Order of two Bloch levels at Γ in a hexagonal lattice with space group P3̄

A particle in the infinite continuum has H = −∇² + V, with

V = −0.3 C₁ − 0.1 C₂ − 0.1 C₃
C₁ = cos z
C₂ = cos(x + z) + cos(y − z) + cos(x − y − z)
C₃ = cos(2x − y + z) + cos(x − 2y − z) + cos(x + y − z)

The coordinates are the phases bᵢ·r of the cell's reciprocal basis, so ∇² = ∂x² + ∂x∂y + ∂y² + 1.5∂z², with energies in units of ħ²b₁²/2m. Reciprocal vectors G = (h, j, l) have integer entries, and |G|² = h² + hj + j² + 1.5l².

At Bloch vector k = (0, 0, 0), sector A is even under (x, y, z) → (y, −x + y, −z). Sector B is odd under (y, −x + y, −z). Bound their lowest levels, E_A and E_B, and Δ = E_B − E_A.

Bounds and percentage ranges are rounded outwards (lower limits down, upper ones up). Percentages and bounds on Δ come from the printed numbers.

Term by term, V ≥ v = −(0.3×1 + 0.1×3 + 0.1×3) = −0.9.

Sector A has symmetrized waves of kinetic energy 0, 1, 1.5, …, of which nine are needed.

function | kinetic energy t | mean square
f₁ = 1 | 0 | 1
f₂ = cos x + cos y + cos(x − y) | 1 | 3/2
f₃ = cos z | 1.5 | 1/2
f₄ = cos(x + z) + cos(y − z) + cos(x − y − z) | 2.5 | 3/2
f₅ = cos(2x − y) + cos(x − 2y) + cos(x + y) | 3 | 3/2
f₆ = cos(2x − y + z) + cos(x − 2y − z) + cos(x + y − z) | 4.5 | 3/2
f₇ = cos 2z | 6 | 1/2
f₈ = cos(x + 2z) + cos(y − 2z) + cos(x − y − 2z) | 7 | 3/2
f₉ = cos(2x − y + 2z) + cos(x − 2y − 2z) + cos(x + y − 2z) | 9 | 3/2

C₁f₁ = f₃
C₂f₁ = f₄
C₃f₁ = f₆
Vf₁ = −0.3 f₃ − 0.1 f₄ − 0.1 f₆
C₁f₃ = (1/2) f₁ + (1/2) f₇
C₂f₃ = (1/2) f₂ + (1/2) f₈
C₃f₃ = (1/2) f₅ + (1/2) f₉
Vf₃ = −0.15 f₁ − 0.05 f₂ − 0.05 f₅ − 0.15 f₇ − 0.05 f₈ − 0.05 f₉

So f₁ has energy θ = 0, and squared couplings (after normalization) w₃ = 0.3²/2 = 0.045, w₄ = 0.1²×(3/2) = 0.015 and w₆ = 0.1²×(3/2) = 0.015. Orthogonal to f₁ and f₃, H ≥ t + v ≥ 1 − 0.9 = 0.1. So E = −0.0437 is a lower bound if the Schur complement of H − E on f₁ and f₃ is nonnegative. Each other function lowers that by at most the product of its couplings over t + v − E, which leaves [[a, b], [b, c]], with
a = 0.0437 − 0.015/1.6437 − 0.015/3.6437 ≥ 0.03045
c = 0.77185 − 0.00375/0.1437 − 0.00375/2.1437 − 0.01125/5.1437 − 0.00375/6.1437 − 0.00375/8.1437 ≥ 0.74074
b = −0.15
As a > 0 and ac ≥ b², E_A ≥ −0.0437. From above, f₁ + u f₃ has energy (−0.3 u + 0.75 u²)/(1 + 0.5 u²), and u = 0.2 gives E_A ≤ −0.0294.

Sector B starts at t = 1, 1.5, 2.5, …, of which 17 are needed.

function | t | mean square
g₁ = sin x − sin y − sin(x − y) | 1 | 3/2
g₂ = sin z | 1.5 | 1/2
g₃ = sin(x + z) − sin(y − z) − sin(x − y − z) | 2.5 | 3/2
g₄ = sin(x − z) − sin(y + z) − sin(x − y + z) | 2.5 | 3/2
g₅ = sin 2x − sin 2y − sin(2x − 2y) | 4 | 3/2
g₆ = sin(2x − y + z) − sin(x − 2y − z) − sin(x + y − z) | 4.5 | 3/2
g₇ = sin(2x − y − z) − sin(x − 2y + z) − sin(x + y + z) | 4.5 | 3/2
g₈ = sin(2x + z) − sin(2y − z) − sin(2x − 2y − z) | 5.5 | 3/2
g₉ = sin(2x − z) − sin(2y + z) − sin(2x − 2y + z) | 5.5 | 3/2
g₁₀ = sin(3x − 2y) − sin(2x + y) − sin(x − 3y) | 7 | 3/2
g₁₁ = sin(x + 2z) − sin(y − 2z) − sin(x − y − 2z) | 7 | 3/2
g₁₂ = sin(x − 2z) − sin(y + 2z) − sin(x − y + 2z) | 7 | 3/2
g₁₃ = sin(3x − y + z) − sin(2x − 3y − z) − sin(x + 2y − z) | 8.5 | 3/2
g₁₄ = sin(3x − 2y + z) − sin(2x + y − z) − sin(x − 3y − z) | 8.5 | 3/2
g₁₅ = sin(2x + 2z) − sin(2y − 2z) − sin(2x − 2y − 2z) | 10 | 3/2
g₁₆ = sin(2x − 2z) − sin(2y + 2z) − sin(2x − 2y + 2z) | 10 | 3/2
g₁₇ = sin(3x − y + 2z) − sin(2x − 3y − 2z) − sin(x + 2y − 2z) | 13 | 3/2

C₁g₁ = (1/2) g₃ + (1/2) g₄
C₂g₁ = −(3/2) g₂ − g₄ − (1/2) g₆ + (1/2) g₇ + (1/2) g₈
C₃g₁ = (1/2) g₃ + (1/2) g₄ − (1/2) g₈ − (1/2) g₉ + (1/2) g₁₃ − (1/2) g₁₄
Vg₁ = 0.15 g₂ − 0.2 g₃ − 0.1 g₄ + 0.05 g₆ − 0.05 g₇ + 0.05 g₉ − 0.05 g₁₃ + 0.05 g₁₄
C₁g₃ = (1/2) g₁ + (1/2) g₁₁
C₂g₃ = −g₁₂ + (1/2) g₁₅
C₃g₃ = (1/2) g₁ − (1/2) g₅ − (1/2) g₁₀ + (1/2) g₁₁ − (1/2) g₁₆ + (1/2) g₁₇
Vg₃ = −0.2 g₁ + 0.05 g₅ + 0.05 g₁₀ − 0.2 g₁₁ + 0.1 g₁₂ − 0.05 g₁₅ + 0.05 g₁₆ − 0.05 g₁₇

Here θ = 1, and w₂ = 0.15²/3 = 0.0075, w₃ = 0.2² = 0.04, w₄ = 0.1² = 0.01, w₆ = 0.05² = 0.0025, w₇ = 0.05² = 0.0025, w₉ = 0.05² = 0.0025, w₁₃ = 0.05² = 0.0025 and w₁₄ = 0.05² = 0.0025. Keeping g₁ and g₃, with E = 0.58 below 1.5 − 0.9:
a = 0.42 − 0.0075/0.02 − 0.01/1.02 − 0.005/3.02 − 0.0025/4.02 − 0.005/7.02 ≥ 0.0322
c = 1.92 − 0.0025/2.52 − 0.0525/5.52 − 0.005/8.52 − 0.0025/11.52 ≥ 1.9086
b = −0.2
As a > 0 and ac ≥ b², E_B ≥ 0.58. From above, g₁ + u g₃ has energy (1 − 0.4 u + 2.5 u²)/(1 + u²), and u = 0.13 gives E_B ≤ 0.974.

So far 0.6094 ≤ Δ ≤ 1.0177, which already puts A lower. Now let P project on a sector's n functions of least kinetic energy, listed above or not. Ritz's upper bound ignores the rest. Schur's lower bound keeps the couplings to them, but lowers V to −0.9 among them. Aronszajn's lowers W = V + 0.9 ≥ 0 to WP(PWP)⁻¹PW, and also bounds the second level, which Temple's inequality needs.

sector | n | Ritz (upper) | Schur | Aronszajn | Temple | (upper − best lower)/splitting | time
A | 1 | 0.000 | −0.080 | −0.074 | −0.751 | 7.5% | 4 ms
A | 3 | −0.029 | −0.044 | −0.043 | −0.066 | 1.4% | 4 ms
A | 7 | −0.0357 | −0.0402 | −0.0401 | −0.0532 | 0.44% | 4 ms
A | 16 | −0.039297 | −0.039338 | −0.039337 | −0.039646 | 0.0040% | 5 ms
A | 37 | −0.03933320 | −0.03933348 | −0.03933347 | −0.03933766 | 2.7×10⁻⁵% | 7 ms
B | 1 | 1.00 | 0.57 | 0.58 | no bound | 42% | 4 ms
B | 4 | 0.9540 | 0.9502 | 0.9503 | 0.9287 | 0.37% | 4 ms
B | 10 | 0.9520 | 0.9509 | 0.9509 | 0.9403 | 0.11% | 5 ms
B | 22 | 0.951054 | 0.951041 | 0.951041 | 0.950835 | 0.0013% | 6 ms

Hence 0.99037420 ≤ Δ ≤ 0.99038747, and A is lower. Among all the levels at this k (uncertified), E_A is band 1 and E_B is band 3.

First-order perturbation theory gives Δ = 1. Second order gives 0 − 0.045/1.5 − 0.015/2.5 − 0.015/4.5 ≈ −0.0393333 for A, which is inside the certified interval. For B it gives 1 − 0.0075/0.5 − 0.05/1.5 − 0.005/3.5 − 0.0025/4.5 − 0.005/7.5 ≈ 0.9490159, which is provably too low, by 0.20% to 0.21% of |Δ|.

Against E_B ≈ 0.951042 (from a more precise calculation), at n = 10 the Ritz value, 0.951954, is 0.000912 too high and the Schur bound, 0.950911, is 0.000131 too low. The omitted part of the state has mean kinetic energy 7.8 and mean potential −0.06 (uncertified), where the bound assumes −0.9. Giving every omitted function the least of their kinetic energies, 6, makes the Schur bound 0.950415, which multiplies its error by 4.8.